A ground-state mean from energy bounds: the transverse-field Ising model on an infinite decorated chain of three sites per cell

Each site has a spin ½ with Pauli matrices X, Y, Z, and a string is a product of these. H is the sum of h over all shifts of the site numbers by multiples of 3. Its ground-state energy is e₀ for each copy of h. Enclose ⟨O⟩ in any ground state that those shifts leave unchanged, for
  (a) h = −4Z₁Z₂ − 2Z₁Z₅ − Z₂Z₃ − 2Z₂Z₄ − 2Z₃Z₅ − Z₃Z₆ − 2X₁ − X₂ − X₃
    O = Z₁Z₂ + Z₁Z₅ + Z₂Z₃ + Z₂Z₄ + Z₃Z₅ + Z₃Z₆
  (b) h = −3Z₁Z₂ − 4Z₁Z₅ − 2Z₂Z₃ − 4Z₂Z₄ − 2Z₃Z₅ − 4Z₃Z₆ − X₁ − X₂ − X₃
    O = X₁
  (c) h = −Z₁Z₂ − 2Z₁Z₅ − 4Z₂Z₃ − 2Z₂Z₄ − 2Z₃Z₅ − 4Z₃Z₆ − 3X₁ − 5X₂ − 2X₃
    O = X₁ + X₂ + X₃

Bounds are rounded outwards (lower ones down, upper ones up). Percentages come from the rounded numbers as printed.

(a) For an upper bound, take the state (unnormalized, with Z = 1 on ↑), repeated every three sites:
  |↑↓↓⟩ + |↓↑↓⟩ + 7|↓↓↓⟩ on sites 3, 4 and 5, with ⟨X₃⟩ = ⟨X₄⟩ = 14/51, ⟨Z₃⟩ = ⟨Z₄⟩ = −49/51, ⟨X₅⟩ = 0, ⟨Z₅⟩ = −1, ⟨Z₃Z₅⟩ = ⟨Z₄Z₅⟩ = 49/51
A term's mean is the product of its parts' means in the blocks. This gives ⟨h⟩ = −4·(49/51) − 2·(−49/51)·(−1) − (−1)·(−49/51) − 2·(−1)·(−49/51) − 2·(49/51) − (−49/51)·(−49/51) − 2·(14/51) − 14/51 ≤ −12.3152.

From here on, consider only states that H's shifts leave unchanged, so that a string and its shifts have the same mean. If K = h + λO has ⟨K⟩ ≥ L in every such state, then in a ground state λ⟨O⟩ is at least L minus the trial energy.

For λ = 1, K = −3Z₁Z₂ − Z₁Z₅ − Z₂Z₄ − Z₃Z₅ − 2X₁ − X₂ − X₃. On any set of mutually anticommuting strings P, Σ⟨P⟩² ≤ 1, because the operator Σ⟨P⟩P has the mean Σ⟨P⟩² and squares to that same number. These inequalities can be added with weights. The weighted sets
  9 × {Z₁Z₂, X₁}
  3 × {Z₂Z₄, X₂}
  1 × {Z₁Z₅, X₁}
  2 × {Z₁Z₅, X₅}
  4 × {Z₃Z₅, X₃}
add up to 9⟨Z₁Z₂⟩² + 3⟨Z₁Z₅⟩² + 3⟨Z₂Z₄⟩² + 4⟨Z₃Z₅⟩² + 10⟨X₁⟩² + 5⟨X₂⟩² + 4⟨X₃⟩² ≤ 19. By Cauchy–Schwarz, with each squared coupling divided by its coefficient in that sum,
  ⟨K⟩² ≤ 19·(9/9 + 1/3 + 1/3 + 1/4 + 4/10 + 1/5 + 1/4) = 1577/30,
so ⟨O⟩ ≥ (−√(1577/30) + 12.3152) ≥ 5.064.

For λ = −4, K = −8Z₁Z₂ − 6Z₁Z₅ − 5Z₂Z₃ − 6Z₂Z₄ − 6Z₃Z₅ − 5Z₃Z₆ − 2X₁ − X₂ − X₃. The weighted sets
  8 × {Z₁Z₂, X₁}
  5 × {Z₂Z₃, X₂}
  2 × {Z₂Z₄, X₂}
  4 × {Z₂Z₄, X₄}
  6 × {Z₁Z₅, X₁}
  4 × {Z₃Z₅, X₃}
  2 × {Z₃Z₅, X₅}
  5 × {Z₃Z₆, X₃}
add up to 8⟨Z₁Z₂⟩² + 6⟨Z₁Z₅⟩² + 5⟨Z₂Z₃⟩² + 6⟨Z₂Z₄⟩² + 6⟨Z₃Z₅⟩² + 5⟨Z₃Z₆⟩² + 18⟨X₁⟩² + 9⟨X₂⟩² + 9⟨X₃⟩² ≤ 36. By Cauchy–Schwarz,
  ⟨K⟩² ≤ 36·(64/8 + 36/6 + 25/5 + 36/6 + 36/6 + 25/5 + 4/18 + 1/9 + 1/9) = 1312,
so ⟨O⟩ ≤ (√1312 − 12.3152)/4 ≤ 5.977.

Hence 5.064 ≤ ⟨O⟩ ≤ 5.977, which is 7.6% of [−6, 6]. Numerically (uncertified, on a ring of 12 sites) ⟨O⟩ ≈ 5.809.

(b) For an upper bound, take the state, repeated every three sites:
  |↓↓↓⟩ on sites 1, 3 and 5, with ⟨X₁⟩ = ⟨X₃⟩ = ⟨X₅⟩ = 0, ⟨Z₁⟩ = ⟨Z₃⟩ = ⟨Z₅⟩ = −1, ⟨Z₁Z₅⟩ = ⟨Z₃Z₅⟩ = 1
This gives ⟨h⟩ = −3·(−1)·(−1) − 4 − 2·(−1)·(−1) − 4·(−1)·(−1) − 2 − 4·(−1)·(−1) = −19.

For λ = 1, K = −3Z₁Z₂ − 4Z₁Z₅ − 2Z₂Z₃ − 4Z₂Z₄ − 2Z₃Z₅ − 4Z₃Z₆ − X₂ − X₃. The weighted sets
  3 × {Z₁Z₂, X₂}
  2 × {Z₂Z₃, X₃}
  4 × {Z₂Z₄, X₂}
  4 × {Z₁Z₅, X₅}
  2 × {Z₃Z₅, X₃}
  4 × {Z₃Z₆, X₃}
add up to 3⟨Z₁Z₂⟩² + 4⟨Z₁Z₅⟩² + 2⟨Z₂Z₃⟩² + 4⟨Z₂Z₄⟩² + 2⟨Z₃Z₅⟩² + 4⟨Z₃Z₆⟩² + 11⟨X₂⟩² + 8⟨X₃⟩² ≤ 19. By Cauchy–Schwarz,
  ⟨K⟩² ≤ 19·(9/3 + 16/4 + 4/2 + 16/4 + 4/2 + 16/4 + 1/11 + 1/8) = 32129/88,
so ⟨O⟩ ≥ (−√(32129/88) + 19) ≥ −0.108.

For λ = −3, K = −3Z₁Z₂ − 4Z₁Z₅ − 2Z₂Z₃ − 4Z₂Z₄ − 2Z₃Z₅ − 4Z₃Z₆ − 4X₁ − X₂ − X₃. The weighted sets
  3 × {Z₁Z₂, X₁}
  2 × {Z₂Z₃, X₂}
  4 × {Z₂Z₄, X₄}
  4 × {Z₁Z₅, X₁}
  2 × {Z₃Z₅, X₅}
  4 × {Z₃Z₆, X₃}
add up to 3⟨Z₁Z₂⟩² + 4⟨Z₁Z₅⟩² + 2⟨Z₂Z₃⟩² + 4⟨Z₂Z₄⟩² + 2⟨Z₃Z₅⟩² + 4⟨Z₃Z₆⟩² + 11⟨X₁⟩² + 4⟨X₂⟩² + 4⟨X₃⟩² ≤ 19. By Cauchy–Schwarz,
  ⟨K⟩² ≤ 19·(9/3 + 16/4 + 4/2 + 16/4 + 4/2 + 16/4 + 16/11 + 1/4 + 1/4) = 8759/22,
so ⟨O⟩ ≤ (√(8759/22) − 19)/3 ≤ 0.318.

Hence −0.108 ≤ ⟨O⟩ ≤ 0.318, which is 21% of [−1, 1]. Numerically ⟨O⟩ ≈ 0.091.

(c) For an upper bound, take these blocks side by side, repeated every three sites:
  |↑⟩ + 3|↓⟩ on site 1, with ⟨X₁⟩ = 3/5, ⟨Z₁⟩ = −4/5
  |↑↓⟩ + 4|↓↓⟩ on sites 2 and 3, with ⟨X₂⟩ = 8/17, ⟨Z₂⟩ = −15/17, ⟨X₃⟩ = 0, ⟨Z₃⟩ = −1, ⟨Z₂Z₃⟩ = 15/17
This gives ⟨h⟩ = −(−4/5)·(−15/17) − 2·(−4/5)·(−15/17) − 4·(15/17) − 2·(−15/17)·(−4/5) − 2·(−1)·(−15/17) − 4·(−1)·(−1) − 3·(3/5) − 5·(8/17) = −1443/85 ≤ −16.9764.

For λ = 2, K = −Z₁Z₂ − 2Z₁Z₅ − 4Z₂Z₃ − 2Z₂Z₄ − 2Z₃Z₅ − 4Z₃Z₆ − X₁ − 3X₂. The weighted sets
  1 × {Z₁Z₂, X₁}
  4 × {Z₂Z₃, X₂}
  2 × {Z₂Z₄, X₂}
  2 × {Z₁Z₅, X₁}
  2 × {Z₃Z₅, X₅}
  4 × {Z₃Z₆}
add up to ⟨Z₁Z₂⟩² + 2⟨Z₁Z₅⟩² + 4⟨Z₂Z₃⟩² + 2⟨Z₂Z₄⟩² + 2⟨Z₃Z₅⟩² + 4⟨Z₃Z₆⟩² + 3⟨X₁⟩² + 8⟨X₂⟩² ≤ 15. By Cauchy–Schwarz,
  ⟨K⟩² ≤ 15·(1 + 4/2 + 16/4 + 4/2 + 4/2 + 16/4 + 1/3 + 9/8) = 1975/8,
so ⟨O⟩ ≥ (−√(1975/8) + 16.9764)/2 ≥ 0.632.

For λ = −4, K = −Z₁Z₂ − 2Z₁Z₅ − 4Z₂Z₃ − 2Z₂Z₄ − 2Z₃Z₅ − 4Z₃Z₆ − 7X₁ − 9X₂ − 6X₃. The weighted sets
  1 × {Z₁Z₂, X₁}
  4 × {Z₂Z₃, X₂}
  2 × {Z₂Z₄, X₄}
  2 × {Z₁Z₅, X₁}
  2 × {Z₃Z₅, X₅}
  4 × {Z₃Z₆, X₃}
add up to ⟨Z₁Z₂⟩² + 2⟨Z₁Z₅⟩² + 4⟨Z₂Z₃⟩² + 2⟨Z₂Z₄⟩² + 2⟨Z₃Z₅⟩² + 4⟨Z₃Z₆⟩² + 5⟨X₁⟩² + 6⟨X₂⟩² + 4⟨X₃⟩² ≤ 15. By Cauchy–Schwarz,
  ⟨K⟩² ≤ 15·(1 + 4/2 + 16/4 + 4/2 + 4/2 + 16/4 + 49/5 + 81/6 + 36/4) = 1419/2,
so ⟨O⟩ ≤ (√(1419/2) − 16.9764)/4 ≤ 2.416.

Hence 0.632 ≤ ⟨O⟩ ≤ 2.416, which is 30% of [−3, 3]. Numerically ⟨O⟩ ≈ 1.174.